²⁸Al in Elliott's model with Majorana exchange, spin–orbit coupling and pairing: Casimir bounds

²⁸Al is modelled as five protons and seven neutrons in the sd shell, a finite basis of six oscillator orbitals, outside ¹⁶O. In MeV,
H = −0.05 Q·Q − 0.5 M − Σl·s − 0.4 P,
where Q = Σ √(16π/5) r²Y₂ is Elliott's quadrupole operator within the shell (oscillator length 1), M sums the exchange of positions over all pairs, Σl·s is the spin–orbit coupling, and P is isovector pairing, which has the eigenvalue 6 on one fully coherent L = S = 0 pair. Bound the ground-state energy E.

Bounds are rounded outwards (lower ones down, upper ones up). Gaps come from the printed numbers.

E is at least the sum of the terms' separate minima, which group theory bounds. Q·Q = 4C − 3L(L + 1) ≤ 4C, with the SU(3) Casimir C = λ² + μ² + λμ + 3λ + 3μ. The orbital symmetry is a Young diagram of 12 boxes, with at most four columns (for the four spin–isospin states), the first two holding at least 7. Its greatest C comes from giving its rows to orbitals (n_z, n_x, n_y) in an extreme order, with λ = Σ(n_z − n_x) and μ = Σ(n_x − n_y). For [4 4 3 1],
4·(2,0,0) + 4·(1,1,0) + 3·(1,0,1) + (0,2,0) = (15, 6, 3), so (λ, μ) = (9, 3) and C = 153.
Another order gives 4·(2,0,0) + 4·(1,1,0) + 3·(0,2,0) + (1,0,1) = (13, 10, 1), so (λ, μ) = (3, 9) and C = 153.
M is fixed by the diagram, as pairs in a row minus pairs in a column: 15 − 13 = 2.
The best eight of the 17 diagrams are:
diagram | quanta | (λ, μ) | C | M | −0.2 C − 0.5 M
[4 4 3 1] | (15, 6, 3) | (9, 3) | 153 | 2 | −31.6
[4 4 2 2] | 4·(2,0,0) + 4·(1,1,0) + 2·(1,0,1) + 2·(0,2,0) = (14, 8, 2) | (6, 6) | 144 | 0 | −28.8
[4 4 2 1 1] | 4·(2,0,0) + 4·(1,1,0) + 2·(1,0,1) + (0,2,0) + (0,1,1) = (14, 7, 3) | (7, 4) | 126 | −2 | −24.2
[4 3 3 2] | 4·(2,0,0) + 3·(1,1,0) + 3·(1,0,1) + 2·(0,2,0) = (14, 7, 3) | (7, 4) | 126 | −2 | −24.2
[4 3 3 1 1] | 4·(2,0,0) + 3·(1,1,0) + 3·(1,0,1) + (0,2,0) + (0,1,1) = (14, 6, 4) | (8, 2) | 114 | −4 | −20.8
[4 3 2 2 1] | 4·(2,0,0) + 3·(1,1,0) + 2·(1,0,1) + 2·(0,2,0) + (0,1,1) = (13, 8, 3) | (5, 5) | 105 | −6 | −18
[4 4 1 1 1 1] | 4·(2,0,0) + 4·(1,1,0) + (1,0,1) + (0,2,0) + (0,1,1) + (0,0,2) = (13, 7, 4) | (6, 3) | 90 | −6 | −15
[3 3 3 3] | 3·(2,0,0) + 3·(1,1,0) + 3·(1,0,1) + 3·(0,2,0) = (12, 9, 3) | (3, 6) | 90 | −6 | −15

Next, l·s is 1 in d5/2, 0 in s1/2 and −3/2 in d3/2. Filling in that order with protons and with neutrons, Σl·s ≤ [5·1] + [6·1 + 1·0] = 11. The SO(5) quasi-spin Casimir gives P = (12 − v)(18 − v)/8 + [t(t + 1) − T(T + 1)]/2, when v nucleons of isospin t are unpaired. For T ≥ 1, its greatest values are 24 at (v, t, T) = (0, 0, 2), 20 at (2, 1, 1), 19 at (2, 0, 1), 18 at (2, 1, 2) and 17 at (0, 0, 4). Together, E ≥ −31.6 − 1·11 − 0.4·24 = −52.2 MeV.

The density-matrix conditions DQG (⟨O†O⟩ ≥ 0 for O quadratic in the nucleon operators) and T1, T2 (⟨O†O + OO†⟩ ≥ 0 for cubic O), averaged over isospin with ⟨T²⟩ ≥ 2, treat the terms together. The caps Q·Q ≤ 612, M ≤ 2, Σl·s ≤ 11 and P ≤ 24 can be added to them. Gaps to the best upper bound are shares of the quadrupole energy's cap, 30.6 MeV, and the relaxations' means are uncertified.
method | bound | gap | ⟨Q·Q⟩ | ⟨M⟩ | ⟨Σl·s⟩ | ⟨P⟩ | time
separate minima | ≥ −52.20 | 51% | – | – | – | – | –
DQG | ≥ −65.70 | 95% | 1059.85 | 5.00 | 0.02 | 25.47 | 80 ms
DQG, caps | ≥ −46.85 | 33% | 612.00 | 2.00 | 6.30 | 22.36 | 80 ms
DQG, T1, T2 | ≥ −44.42 | 25% | 649.00 | 3.82 | 2.92 | 17.84 | 0.7 s
DQG, T1, T2, caps | ≥ −43.14 | 21% | 603.07 | 2.00 | 4.34 | 19.10 | 0.8 s
Hartree–Fock | ≤ −32.49 | – | 514.70 | 1.75 | 2.88 | 7.50 | 0.5 s
diagonalization | ≤ −36.64 | – | 579.76 | 1.70 | 2.44 | 10.91 | 13 s

The DQG optimum exceeds Q·Q's cap by 447.85, M's cap by 3 and P's cap by 1.47. Adding one cap alone raises its bound to −47.06 for Q·Q, −61.17 for M and −65.32 for P, and the other changes nothing to these digits. With T1 and T2, the optimum exceeds Q·Q's cap by 37 and M's cap by 1.82. Bounding only the mean of T² admits states of lower isospin, for which these caps needn't hold. In the best trial state, the terms fall short of their caps by 0.05·(612 − 579.76) ≈ 1.61 MeV (Q·Q), 0.5·(2 − 1.70) ≈ 0.15 MeV (M), 1·(11 − 2.44) ≈ 8.56 MeV (Σl·s) and 0.4·(24 − 10.91) ≈ 5.24 MeV (P). In all, −43.14 ≤ E ≤ −36.64 MeV, with the lower bound from the row for DQG, T1, T2 and caps, whose own certificate isn't printed. Since no other term can pass its cap, the ground state has ⟨Q·Q⟩ ≥ (36.64 − 0.5·2 − 1·11 − 0.4·24)/0.05 ≥ 300.